Classical spins with compass terms on the square bilayer, with J₁, K₁ and J₁′

The infinite square bilayer consists of the integer points (x, y, z) with z = 0 or 1, with metric R² = x² + y² + z². Each site has a classical unit vector S in three dimensions, and each pair of class 1 has the energy J₁ S·S′ + K₁(n·S)(n·S′) and each pair of class 1′ has the energy J₁′ S·S′. For the separation (x, y, z) from S to S′, n is the shortest integer vector along it.

class | R² | example | pairs per site
1 | 1 | (0,0,0) to (1,0,0), Δz = 0 | 2
1′ | 1 | (0,0,0) to (0,0,1), Δz = ±1 | 1/2

Bound the ground-state energy per site, E₀, for (J₁, K₁, J₁′) = (−2, −1, −2), (1, −5, 1), (6, 3, −1) and (−1, 6, 1).

Lower bounds given as decimals are rounded down. Gaps come from the printed bounds.

The Luttinger–Tisza method relaxes |S| = 1 on every site to ⟨|S|²⟩ = 1 on average. The energy is then a quadratic form in Fourier modes, so E₀ ≥ min λ(k), where λ is the lowest eigenvalue of Λ = ½ Σ M e^(ik·r), summed over the separations r from one sublattice to another, with M the matrix of a bond S·MS′. Here k·r = ux + vy, and the sublattices are those of (0,0,0) and (0,0,1). The nonzero upper entries are
Λ(1x,1x) = Λ(2x,2x) = J₁(cos u + cos v) + K₁ cos u
Λ(1x,2x) = Λ(1y,2y) = Λ(1z,2z) = (1/2)J₁′
Λ(1y,1y) = Λ(2y,2y) = J₁(cos u + cos v) + K₁ cos v
Λ(1z,1z) = Λ(2z,2z) = J₁(cos u + cos v)

Symmetric points of the zone, with some exact eigenvalues, are:
k₁ = (0°, 0°): (4J₁ − J₁′)/2, (4J₁ + 2K₁ − J₁′)/2 (×2), (4J₁ + J₁′)/2, (4J₁ + 2K₁ + J₁′)/2 (×2)
k₂ = (180°, 0°): (−2K₁ − J₁′)/2, −J₁′/2, (J₁′ − 2K₁)/2, (2K₁ − J₁′)/2, J₁′/2, (2K₁ + J₁′)/2
k₃ = (180°, 180°): (−4J₁ − 2K₁ − J₁′)/2 (×2), (−4J₁ − J₁′)/2, (J₁′ − 4J₁ − 2K₁)/2 (×2), (J₁′ − 4J₁)/2

For (−2, −1, −2), the largest singular value of M is 3 in class 1 and 2 in class 1′, so term by term E₀ ≥ −2·3 − (1/2)·2 = −7.
In floating point, λ = −6, −2, 3 at the symmetric points. The least found is −6, at k₁. A grid of N steps along each reciprocal period misses at most B(2π/N)²/8, where B sums bounds on Λ's second derivatives in those phases. With B = 6, the grids N = 8, 64, 8192 (refined only where needed, in interval arithmetic) each have the least λ = −6, and so prove E₀ ≥ −6.47, −6.0073, −6.0001.
Parallel spins along (1,0,0) have energies per site, coupling by coupling, of (−4, −1, −1) and E = −6. So −6.0001 ≤ E₀ ≤ −6. Relative to the size of the upper bound, the gaps were 17% (terms) and 0.0017% (Luttinger–Tisza, all from the grid and rounding).

For (1, −5, 1), the largest singular value of M is 4 in class 1 and 1 in class 1′, so term by term E₀ ≥ −2·4 − (1/2)·1 = −17/2.
Here λ = −7/2, −11/2, −5/2 at the symmetric points. The least found is −11/2, at k₂. With B = 8, the grids N = 8, 64, 8192 each have the least λ = −11/2, and so prove E₀ ≥ −6.12, −5.5097, −5.5001.
Collinear spins with periods (1,0,0), (0,2,0), pointing along [1,0,0] at (0,0,0), (0,1,1); [−1,0,0] at (0,1,0), (0,0,1), have energies (0, −5, −1/2) and E = −11/2. So −5.5001 ≤ E₀ ≤ −11/2. The gaps were 55% (terms) and 0.0018% (Luttinger–Tisza, all from the grid and rounding).

For (6, 3, −1), the largest singular value of M is 9 in class 1 and 1 in class 1′, so term by term E₀ ≥ −2·9 − (1/2)·1 = −37/2.
Here λ = 23/2, −7/2, −31/2 at the symmetric points. The least found is −31/2, at k₃. With B = 18, the grids N = 8, 64, 8192 each have the least λ = −31/2, and so prove E₀ ≥ −16.9, −15.522, −15.5001.
Collinear spins with periods (1,1,0), (1,−1,0), pointing along [1,0,0] at (0,0,0), (0,0,1); [−1,0,0] at (1,0,0), (1,0,1), have energies (−12, −3, −1/2) and E = −31/2. So −15.5001 ≤ E₀ ≤ −31/2. The gaps were 19% (terms) and 0.00065% (Luttinger–Tisza, all from the grid and rounding).

For (−1, 6, 1), the largest singular value of M is 5 in class 1 and 1 in class 1′, so term by term E₀ ≥ −2·5 − (1/2)·1 = −21/2.
Here λ = −5/2, −13/2, −9/2 at the symmetric points. The least found is −13/2, at k₂. With B = 10, the grids N = 8, 64, 8192 each have the least λ = −13/2, and so prove E₀ ≥ −7.28, −6.513, −6.5001.
Collinear spins with periods (1,0,0), (0,2,0), pointing along [0,−1,0] at (0,0,0), (0,1,1); [0,1,0] at (0,1,0), (0,0,1), have energies (0, −6, −1/2) and E = −13/2. So −6.5001 ≤ E₀ ≤ −13/2. The gaps were 62% (terms) and 0.0015% (Luttinger–Tisza, all from the grid and rounding).